Bose–Hubbard model on the rock-salt lattice at filling 1/2

Each site of the infinite rock-salt lattice (simple cubic, with A and B sites alternating) holds any number of bosons, n = b†b. An A site (1/2 of all) has 6 neighbours, and a B site has 6 neighbours.
H = −Σ_⟨ij⟩ K_ij + Σ u_i, with K_ij = b_i†b_j + h.c. and u = (5/2)n(n − 1), to which B sites add 2n.
Bound e, the lowest energy per site at mean density ⟨n⟩ = 1/2.

Bounds and percentage ranges are rounded outwards (lower ends down, upper ends up). Gaps and other percentages come from the printed numbers.

Anderson's bound writes H as a sum of overlapping cluster Hamiltonians h, each at least its lowest level. A chemical potential handles the density: replacing u by v = u + 3n shifts e by 1.5. Each h conserves N = Σ n, so small N can be diagonalized (levels at or near the minimum are rounded down, to certified floors). For the tail of large N, h is bounded by a sum of one-site floors, since ±K_ij ≤ n_i + n_j.
A bond, from A to B, has h = −K₁₂ + (1/6)v₁ + (1/6)v₂. On |0, 2⟩, |1, 1⟩, |2, 0⟩ it is [5/2, −√2, 0; −√2, 4/3, −√2; 0, −√2, 11/6]. For N = 0…2 the lowest levels are 0, −0.3472, −0.311. For whole n the floor is (5/12)n² − (11/12)n ≥ 0.6n − 41/30 on A and (5/12)n² − (7/12)n ≥ 0.6n − 23/30 on B, so h ≥ 0.6N − 32/15, which is at least −0.3334 from N = 3 on. So e ≥ −1.5 + 3 × (−0.3472) ≥ −2.542.

For the star of bonds around a B site, let h be u + 3.55n at the centre, plus the mean of u + 3.55n − 6K over its 6 neighbours. For N = 0…6 the lowest levels are 0, −0.414, −0.68, −0.8108, −0.8108, −0.682, −0.422, and none is below −0.030 from there to N = 11. For whole n the floor is 2.5n² − 2.95n ≥ 0.44n − 0.89 on the centre and (5/12)n² − 0.825n ≥ 0.44n − 259/300 on each of 6 tips, so h ≥ 0.44N − 6.07, which is at least −0.79 from N = 12 on. The stars add up to H with u replaced by u + 3.55n, so e ≥ −1.775 + 1/2 × (−0.8108) ≥ −2.181.

Trial states bound e from above. The best Gutzwiller product of one-site states that was found has probabilities P(0), P(1), … ≈ 0.512, 0.411, 0.072, 0.005, <0.001, … with |⟨b⟩| = 0.74 on A, and 0.621, 0.330, 0.046, 0.003, <0.001, … with |⟨b⟩| = 0.65 on B. From its unrounded amplitudes, on-site energy 0.783 and hopping −2.855 give e ≤ −2.072. Products of clusters of 2 sites, holding 1/6 of the bonds, give −2.074. Those of 4 sites, holding 1/3 of the bonds, give −2.077.

In the table, a cluster's bonds first have equal weights within a class, each with its share of its ends. Then each u, n and bond gets its own weight. The chemical potential is optimized for every entry. Sectors up to the listed N are certified one by one, on symmetric states, which hold the lowest level by Perron–Frobenius. A double star is a bond and every bond that touches it. An asterisk means that the tail's floor is reached, so a higher N could do better. Gaps from the reweighted bounds to −2.077 are relative to T = 2.85, the size of the hopping energy in the cluster product.
clusters | sites | N ≤ | states in the largest sector | e ≥ (equal) | e ≥ (reweighted) | gap | seconds
bonds | 2 | 24 | 25 | −2.542 | −2.542 | 16% | 0.1
4-rings | 4 | 6 | 30 | −2.294 | −2.294 | 7.6% | 0.05
two 4-rings on one bond | 6, 6 | 9 | 1036 | −2.227 | −2.220 | 5.0% | 1
stars | 7, 7 | 12 | 227 | −2.193 | −2.181 | 3.6% | 0.6
double stars | 12 | 20 | 150083 | −2.160 | −2.150* | 2.6% | 76

For the double stars, leaving the weights of n, of u or of the bonds unoptimized gives −2.151, −2.152 or −2.159. With all weights free, also making equivalent sites agree on every P(n) up to n = 4 adds nothing visible. Thus −2.150 ≤ e ≤ −2.077, and the Gutzwiller bound is too high by 0.17% to 2.8% of T.

With the hopping scaled by s, using reweighted stars:
s | e ≥ | Gutzwiller e ≤ | its largest |⟨b⟩|
1/4 | −0.188 | −0.123 | 0.63
1/2 | −0.781 | −0.695 | 0.73
3/4 | −1.469 | −1.367 | 0.74
5/4 | −2.906 | −2.792 | 0.73
3/2 | −3.639 | −3.520 | 0.73
2 | −5.117 | −4.990 | 0.73
As e is concave in s, the true hopping energy at s = 1 is at least (−5.117 + 2.077)/1 = −3.04 and at most (−2.077 + 0.781)/0.5 = −2.592.